Sums of squares for a spin-½ chain of period two with XIZ, YZY, ZX and YY terms

Each cell n ∈ ℤ has two spins ½, with Pauli matrices (Xₙ, Yₙ, Zₙ) and (X′ₙ, Y′ₙ, Z′ₙ), and

H = Σₙ [−XₙZₙ₊₁ − 0.75 YₙZ′ₙYₙ₊₁ − Z′ₙXₙ₊₁ − 0.5 YₙY′ₙ].

Bound the ground-state energy per cell, e, by writing H as a constant plus squares.

Bounds are rounded outwards (lower ones down, upper ones up), but values after ≈ are rounded to the nearest. Gaps come from the printed numbers.

Term by term, e ≥ −3.25. Anticommuting terms do better: (−X₁Z₂ − Z′₁X₂ − 0.75Y₂Z′₂Y₃ − 0.5Y₂Y′₂)² = 2.8125, so e ≥ −√2.8125 ≥ −1.678.

A square A†A has a nonnegative mean, and a Pauli string's lies in [−1, 1]. Write ≃ for equality once summed over translates.
A = 7 − 4Z′₁X₂ − 2Y₂Y′₂ − 4X₁Z₂ − 3Y₂Z′₂Y₃ has A†A = 94 − 56Z′₁X₂ − 28Y₂Y′₂ − 56X₁Z₂ − 42Y₂Z′₂Y₃ ≃ 94 − 28Y₁Y′₁ − 56Z′₁X₂ − 56X₁Z₂ − 42Y₁Z′₁Y₂.
The summand of H is then ≃ (1/56) A†A − 47/28, so e ≥ −47/28 ≈ −1.6786. That does no better than the anticommuting sets.

Matrix-product states of bond dimension χ give e ≤ −1.595 (χ = 2) and −1.601 (χ = 4 to 32). The best product state found has −1.300, which puts the correlation energy at about 0.301. Gaps to −1.601 below are fractions of that.

A semidefinite program finds the best squares built from all strings, of limited length, in a window of sites (ordered 1, 1′, 2, …), with leftover terms of H bounded by their size:

most factors | most sites spanned | window | strings | e ≥ | gap | time
1 | 1 | 4 | 13 | −3.25 | 548% | 0.01 s
1 | 1 | 12 | 37 | −3.25 | 548% | 0.02 s
2 | 2 | 4 | 40 | −2.006 | 135% | 0.03 s
2 | 2 | 10 | 112 | −1.834 | 77% | 0.5 s
2 | 3 | 6 | 100 | −1.667 | 22% | 0.3 s
3 | 3 | 4 | 112 | −1.996 | 131% | 0.1 s
3 | 3 | 6 | 208 | −1.654 | 18% | 3 s
2 | 3 | 10 | 184 | −1.653 | 17% | 6 s

So −1.653 ≤ e ≤ −1.601. The lower bound comes from the row (2, 3, 10), by a separate certificate that is not printed. The row (2, 3, 6) falls from −1.667 to −1.796 when the squares may not use Yₙ anywhere, −1.775 without Z′ₙYₙ₊₁, −1.743 without XₙXₙ₊₁, −1.732 without Z′ₙZₙ₊₁, −1.727 without Y′ₙ, −1.676 without Zₙ, −1.674 without Xₙ and −1.670 without the identity. Other strings, which it uses no more than these, were not tested.

uncertified mean | best row's optimum | trial state
XₙZₙ₊₁ | 0.558 | 0.540
YₙZ′ₙYₙ₊₁ | 0.460 | 0.401
Z′ₙXₙ₊₁ | 0.603 | 0.662
YₙY′ₙ | 0.293 | 0.197